Grand potential of free fermions on the diamond lattice with two types of bond at T = 1/2

The infinite diamond lattice has sites A and B in each cell (r₁,r₂,r₃). With a bare letter meaning cell 0, the bonds of type 1 are the translates of A–B, A–B(−1,0,0) and A–B(0,−1,0); those of type 2 are the translates of A–B(0,0,−1). Spinless fermions hop with the one-particle matrix h, whose elements are −3 on type 1 and −1 on type 2, at zero chemical potential. With Boltzmann's constant 1, bound W = −T ln 2 − Ω, where Ω is the grand potential per site.

Bounds are rounded outwards (lower ones down, upper ones up), and the gaps between them come from the printed numbers.

Over h's eigenvalues ε, Ω = ⟨ε⟩/2 − T⟨ln 2cosh(ε/2T)⟩. So W is the mean of g(x) = (1/2) ln cosh(√x) over the spectrum of x = h². As a sum of T ln(1 + x/ν²) over Matsubara frequencies ν, g has derivatives of alternating sign. The largest absolute row sum of h is 10, so x ≤ 100.

Summing the squares in a row of hᵏ gives the diagonal of h²ᵏ.
h²: 3×3² + 1² = 28; h⁴: 28² + 6×9² + 6×3² = 1324; h⁶: 3×141² + 55² + 3×54² + 6×27² + 9×18² + 3×9² + 3×3² = 78976; h⁸: 1324² + 6×684² + 6×276² + 6×162² + 6×108² + 6×81² + 12×54² + 6×18² + 6×9² = 5321404.

For k = 0, 1, …, the moments mₖ = ⟨xᵏ⟩ begin 1, 28, 1324, 78976, 5321404, 386468848, 29552129344, 2347169853952. The means of (100 − x)xᵏ begin 72, 1476, 53424, 2576196, 145671552, 9094755456.

A Gauss, Radau or Lobatto rule replaces the spectrum by a few weighted nodes with the same moments up to order K, fixing none, one or both ends of x's range as nodes. The others are the roots of a polynomial that is orthogonal under the weight which vanishes at those ends. The rule integrates a Hermite interpolant of g, whose remainder has one sign, so rules with a node at 0 give lower bounds and the others upper bounds.
K = 1: Lobatto gives (18/25) g(0) + (7/25) g(100), so W ≥ 1.302.
   Gauss gives g(28), so W ≤ 2.300.
K = 2: Radau gives (135/331) g(0) + (196/331) g(331/7), so W ≥ 1.830.
   Radau gives (48/53) g(41/2) + (5/53) g(100) ≈ 1.7365 + 0.4390, so W ≤ 2.176.
K = 3: Lobatto gives 0.3122 g(0) + 0.6391 g(1484/41) + 0.04867 g(100) ≈ 0 + 1.701 + 0.226, so W ≥ 1.927.
   Gauss, from the roots of 5x² − 388x + 4244, gives 0.7107 g(13.18) + 0.2893 g(64.42) ≈ 1.044 + 1.061, so W ≤ 2.105.
K = 4: Radau, from the roots of 1061x² − 102859x + 1871135, gives 0.21155 g(0) + 0.60527 g(24.26) + 0.18318 g(72.68) ≈ 0 + 1.281 + 0.717, so W ≥ 1.998.
   Radau, from the roots of 143x² − 9142x + 81305, gives 0.62008 g(10.677) + 0.355362 g(53.253) + 0.0245535 g(100) ≈ 0.7986 + 1.1735 + 0.1143, so W ≤ 2.087.
K = 5: Lobatto, from the roots of 81305x² − 6634132x + 98214263, gives 0.1653 g(0) + 0.5729 g(19.43) + 0.2462 g(62.16) + 0.01564 g(100) ≈ 0 + 1.064 + 0.885 + 0.073, so W ≥ 2.022.
   Gauss, from the roots of 181x³ − 23184x² + 756627x − 4784596, gives 0.5113 g(8.296) + 0.3820 g(39.87) + 0.1067 g(79.92) ≈ 0.560 + 1.074 + 0.440, so W ≤ 2.074.

Gaps are relative to the last row's midpoint, W ≈ 2.06, and some odd K are skipped.
K | W ≥ | W ≤ | gap/W
6 | 2.038 | 2.069 | 1.5%
7 | 2.045 | 2.065 | 0.97%
8 | 2.050 | 2.063 | 0.63%
10 | 2.0550 | 2.0598 | 0.23%
12 | 2.0566 | 2.0588 | 0.11%
14 | 2.05736 | 2.05830 | 0.046%
These rules and 14 exact moments took 0.2 s. The high-temperature series begins 7 − 331/6 + 39488/45 − 22615967/1260 ≈ −17120, with growing terms. At K = 8, knowing only x ≤ 200 gives W ≤ 2.064, and having no ceiling W ≤ 2.065, which multiply the gap by 1.1 and 1.2.

The derivatives of ½√x tanh(√x/2T) and of √x alternate too. At K = 14, the first gives the energy −2.3899 ≤ ⟨H − μN⟩ ≤ −2.3856 per site, hence for the entropy s = (⟨H − μN⟩ − Ω)/T, 0.028 ≤ s ≤ 0.039. The second gives −2.4013 ≤ Ω ≤ −2.3917 at T = 0.